Is there a bond in the 1sσg state of Li₂⁵⁺?

An electron in ℝ³ has H = −½Δ − 3/r_A − 3/r_B in atomic units, with A and B fixed R apart. In ξ = (r_A+r_B)/R and η = (r_B−r_A)/R, the level that becomes 1s in the united atom, 1sσg, has axial angular momentum m = 0, no node in ξ and no node in η. With its energy E(R), does W = E + 9/R have a well, or dip under its limit at infinite R?

Bounds are rounded outwards (lower ones down, upper ones up), with R²E rounded down, distances after "good to" up and chords' coefficients to the nearest. The percentage and the limit on t come from the printed numbers, and are rounded down.

At large R, 1sσg becomes the symmetric pair of n = 1 parabolic states with n₁ = 0, n₂ = 0, at −9/2. There W ≈ −9/2 + 6/R (uncertified), which repels at long range through the charges 3 and 2 of the fragments.

With E = −2p²/R², 2r_Ar_B(H−E) is the sum of X = −∂(ξ²−1)∂ + p²(ξ²−1) − 6Rξ on ξ > 1 and Y = −∂(1−η²)∂ + p²(1−η²) on |η| < 1. X's lowest eigenvalue α and Y's lowest β grow with p and cancel at the level, so 1sσg lies above a trial energy exactly when α + β > 0 there. On Laguerre and Legendre series, X and Y are diagonal plus a sum of squares. Dropping the squares beyond a cut gives exact floors under α and β, and zeroing the coefficients beyond it gives ceilings. At R = 1.6, cuts at N Laguerre and L Legendre terms of the right parity give:
N | L | W ≥ | W ≤ | above −9/2?
2 | 2 | −1.92 | −0.96 | yes
2 | 3 | −1.01 | −1.00 | yes

By the virial theorem the product RE falls as R grows, with slope −⟨−½Δ⟩. So a floor under E at R keeps W ≥ −9/2 inwards as far as (RE + 9)/(−9/2). From R = 12:
E(12) ≥ −4.76, so RW ≥ 12×(−4.76) + 9 = −48.12, good to 10.7.
E(10.7) ≥ −4.79, so RW ≥ 10.7×(−4.79) + 9 = −42.253, good to 9.4.
E(9.4) ≥ −4.82, so RW ≥ 9.4×(−4.82) + 9 = −36.308, good to 8.1.
E(8.1) ≥ −4.88, so RW ≥ 8.1×(−4.88) + 9 = −30.528, good to 6.8.
E(6.8) ≥ −4.95, so RW ≥ 6.8×(−4.95) + 9 = −24.66, good to 5.5.
E(5.5) ≥ −5.05, so RW ≥ 5.5×(−5.05) + 9 = −18.775, good to 4.2.
E(4.2) ≥ −5.22, so RW ≥ 4.2×(−5.22) + 9 = −12.924, good to 2.9.
E(2.9) ≥ −5.55, so RW ≥ 2.9×(−5.55) + 9 = −7.095, good to 1.6.
E(1.6) ≥ −6.63, so RW ≥ 1.6×(−6.63) + 9 = −1.608, good to 0.4.
E(0.4) ≥ −12.3, so RW ≥ 0.4×(−12.3) + 9 = 4.08, which isn't negative.
These 10 steps (20 ms) prove W ≥ −9/2 for all R ≤ 12. They exclude neither a well above −9/2 nor one beyond 12. The 6/R alone would allow steps of 6/(9/2) ≈ 1.33; the first is 1.3, and the shortest but the last 1.2.

As the lowest level of its symmetry, 1sσg also has a concave R²E, since in lengths scaled by R it is the minimum of expectation values that are linear in R. So its chords are floors, and 5 of them (with coefficients shown rounded) do the same work:
0 to 1: R²E from 0 to −8.2, so W ≥ 0.8/R ≥ 0.800
1 to 2: R²E from −8.2 to −24.44, so W ≥ 8.04/R² − 7.24/R ≥ −1.610
2 to 5: R²E from −24.44 to −127.52, so W ≥ 44.28/R² − 25.36/R ≥ −3.632
5 to 8: R²E from −127.52 to −312.01, so W ≥ 179.963/R² − 52.4967/R ≥ −3.829
8 to 12: R²E from −312.01 to −684.01, so W ≥ 431.99/R² − 84/R ≥ −4.084

At R = 1.6, E ≤ −6.626 lies at least 2.12 under −9/2, which is at least 37.6% of the repulsion 9/1.6. Multiplying both charges by t and dividing R by t multiplies E by t² and the repulsion by t³, so 1sσg would dip under its limit for t < 0.376.